Is there a gap in a chain that penalizes one entangled pair state?

Each site of an infinite chain has the states |0⟩, |1⟩, |2⟩, |3⟩, and H = Σhᵢ, where hᵢ acts on 2 consecutive sites as P₁, the projector on
P₁: |00⟩ − |12⟩ − 3|21⟩ + |33⟩
Bound Δ, the infimum of the positive spectrum over all finite defects and domain walls between zero-energy states.

All bounds are rounded outwards (lower ones down, upper ones up). The percentage after “at least” comes from the printed bounds, and is rounded down.

The moves conserve the count N(1) − N(2). Up to period 3, the repeating patterns on which no term acts are 1, 2, 01, 02, 03, 13, 23, 011, 013, 022, 023, 031, 032, 113 and 223.

Upper bounds. H maps a finite defect in such patterns only to other shapes and positions of it, and any positive level among these is at least Δ (z is the Bloch phase per step, tried at ±1). A search of hundreds of defects for low levels gave this example:
- …111 2 111…, …111 00 111… and …111 33 111… form a closed class, which travels in steps of 1. On it 12H = [[10+3z+3z⁻¹,−1−3z⁻¹,−1−3z⁻¹], [−1−3z,1,1], [−1−3z,1,1]]. At z = −1 there are 2 zero modes, and the next level is 1/2.

On 3 sites, h₁+h₂ splits the strings on which it acts into connected classes:
000 012 021 033 120 210 330 (and 1 more with this spectrum): [[2,−1,−3,1,−1,−3,1], [−1,1,3,−1,0,0,0], [−3,3,9,−3,0,0,0], [1,−1,−3,1,0,0,0], [−1,0,0,0,1,3,−1], [−3,0,0,0,3,9,−3], [1,0,0,0,−1,−3,1]]/12, eigenvalues 0 (×5), 11/12, 13/12
001 100 112 121 133 211 331 (and 1 more with this spectrum): [[1,0,0,−1,0,−3,1], [0,1,−1,−3,1,0,0], [0,−1,1,3,−1,0,0], [−1,−3,3,10,−3,3,−1], [0,1,−1,−3,1,0,0], [−3,0,0,3,0,9,−3], [1,0,0,−1,0,−3,1]]/12, eigenvalues 0 (×5), 3/4, 5/4

Lower bounds. Let εₘ be the least nonzero level of m consecutive terms with open ends. Terms more than 1 apart commute, so their products are ≥ 0, and ‖h‖ ≤ 1. Squaring the block and adding its translates, as Knabe did, then gives Δ ≥ (mεₘ − 1)/(m − 1). A semidefinite program also finds a γ for which H² − γH splits into positive m-term pieces and positive distant products, so Δ ≥ γ.
m | largest matrix | εₘ ≥ | in the class of | Knabe | unknowns in the program | γ | seconds
2 | 7 | 3/4 | 001 | 1/2 | 1 | 0.500000 | 0.02
3 | 28 | 0.6464 | 0000 | 0.4696 | – | not run | 0.01
4 | 58 | 0.5954 | 00001 | 0.460 | – | not run | 0.06
5 | 232 | 0.5669 | 000000 | 0.458 | – | not run | 0.3

A short certificate, checked exactly, is M = {h₁,h₂} + (1/4)h₁ + (1/4)h₂ ≥ 0, with h² = h. The anticommutators have total weight 1 at distance 1, as in H², and farther terms commute and have products ≥ 0. So the translates of M add up to at most H² − (1/2)H, and Δ ≥ 1/2. On each class of connected states on which a term acts, M is
000 012 021 033 120 210 330 (and 1 more with this spectrum): eigenvalues 0 (×5), 11/72, 13/36
001 100 112 121 133 211 331 (and 1 more with this spectrum): eigenvalues 0 (×6), 5/8

The certificate meets the defect's level, so Δ = 1/2 exactly. The level ε₅ exceeds Δ by at least 13%.